Closed-form bounds for a 16-site piece of the square lattice in the Hubbard model

The sites, with one orbital each, lie on a square grid:

 1   2   3   4   5
 6   7   8       9
    10  11  12  13
        14  15  16

The 21 nearest-neighbour bonds are 1–2–3–4–5, 6–7–8, 10–11–12–13, 14–15–16, 1–6, 2–7, 3–8, 5–9, 7–10, 8–11, 9–13, 11–14, 12–15 and 13–16. The Hamiltonian is H = −t Σ hᵢⱼ + U Σ nᵢ↑nᵢ↓, where hᵢⱼ = Σσ (c†ᵢσ cⱼσ + h.c.) hops along a bond. Here t = 1 and U = 8, so energies are in units of t.

We bracket E₀, the lowest energy of this finite lattice model with 16 electrons, from the bond graph and its spectrum. Working figures are rounded, while bounds come from interval arithmetic.

Bounds are rounded outwards (lower ones down, upper ones up), and working figures to the nearest. Gaps and percentages come from the printed bounds, and a percentage after “at least” is rounded down.

The graph is bipartite, with the nine sites 2, 4, 6, 8, 9, 10, 12, 14 and 16 on one sublattice and seven on the other, so by Lieb's theorem the ground state has spin 1. Its adjacency matrix A has two zero eigenvalues, and the others are ±x, where y = x² solves y⁷ − 21y⁶ + 162y⁵ − 579y⁴ + 1005y³ − 806y² + 254y − 20 = 0. So x = 2.869, 2.399, 1.784, 1.454, 1.052, 0.702 and 0.339. Dropping the repulsion gives E₀ ≥ −2Σx ≥ −21.199.

At half filling the repulsion equals 4Σ(nᵢ − 1)². Shared equally among each site's bonds, it leaves 21 dimers, whose lowest states are singlets at w/2 − √(w²/4 + 4), with w the mean of 8/degree over the two ends.

degrees | bonds | w | energy ≥
2 and 2 | 3 | 4 | −0.8285
2 and 3 | 6 | 10/3 | −0.9368
2 and 4 | 4 | 3 | −1.0000
3 and 3 | 4 | 8/3 | −1.0704
3 and 4 | 4 | 7/3 | −1.1488

These add up to −20.9831. Give each site all of its repulsion and half of each hop. Its d neighbours act as one orbital with hopping √d/2, so that star's lowest energy is 2 − √(4 + d). With eight of degree 2, six of degree 3 and two of degree 4, E₀ ≥ −8×0.4495 − 6×0.6458 − 2×0.8285 = −9.1278.

Langer and Mattis's bound splits H − 32 by spin, into two copies of Tσ + 2Σsᵢ(nᵢσ − ½), where Tσ is one spin's hopping and sᵢ = 2nᵢ,−σ − 1 = ±1 is conserved. With s the diagonal matrix of those signs, each is at least −½tr√(A² + 4 − 2(As + sA)). Changing sign on one sublattice reverses only the last term, so by concavity it can be dropped:
E₀ ≥ 32 − tr√(A² + 4) ≈ 32 − 2(3.497 + 3.123 + 2.680 + 2.473 + 2.260 + 2.120 + 2.029) − 2×2 = −8.364, and the certified bound is E₀ ≥ −8.364.

For upper bounds, let the two spins fill the negative levels of −A with opposite staggered potentials ±Δ. At Δ = 3.7, with ω = √(x² + Δ²), each eigenvalue ±x contributes −x²/ω to the hopping energy and Δ/ω to the total staggered moment.

x | eigenvalues | ω | x²/ω | Δ/ω
2.869 | 2 | 4.682 | 1.758 | 0.790
2.399 | 2 | 4.410 | 1.305 | 0.839
1.784 | 2 | 4.108 | 0.775 | 0.901
1.454 | 2 | 3.975 | 0.532 | 0.931
1.052 | 2 | 3.847 | 0.288 | 0.962
0.702 | 2 | 3.766 | 0.131 | 0.982
0.339 | 2 | 3.715 | 0.031 | 0.996
0.000 | 2 | 3.700 | 0.000 | 1.000

The hopping energy is −9.640, and the moment per site is m = 0.9251. Each site's double occupancy is (1 − mᵢ²)/4, and uneven moments only lower the total, so this spin-density wave's repulsion is at most 32(1 − m²) ≈ 4.614, and E₀ ≤ −5.026. A self-consistent unrestricted determinant reaches −5.036, with |n↑ − n↓| = 0.94 (1, 4, 5, 6, 9, 10, 14, 16), 0.92 (2, 8, 12, 15), 0.91 (3, 13) and 0.89 (7, 11) on the sites in brackets.

A product of singlets puts the two-electron ground state on 1–6, 3–8, 5–9, 7–10, 11–14, 12–15 and 13–16 (4 − √20 = −0.4721 each), and leaves one electron on each of sites 2 and 4. The other 14 bonds average to zero, so E₀ ≤ −3.304.

With the unrestricted determinant, −8.364 ≤ E₀ ≤ −5.036, a gap of 66% of that state's binding energy from separate sites. A matrix-product state of bond dimension 200 reaches −6.127, so at least 32% of that gap is on the upper side. Redoing the closed-form constructions at other U gives:

U | E₀ ≥ | ≤ spin-density wave | ≤ product of singlets | gap to the best of these
0.5 | −19.562 | −19.238 | −12.358 | 1.7%
1 | −18.134 | −17.312 | −10.930 | 4.7%
2 | −15.769 | −13.772 | −8.652 | 15%
4 | −12.354 | −9.026 | −5.798 | 37%
16 | −4.869 | −2.595 | −1.723 | 88%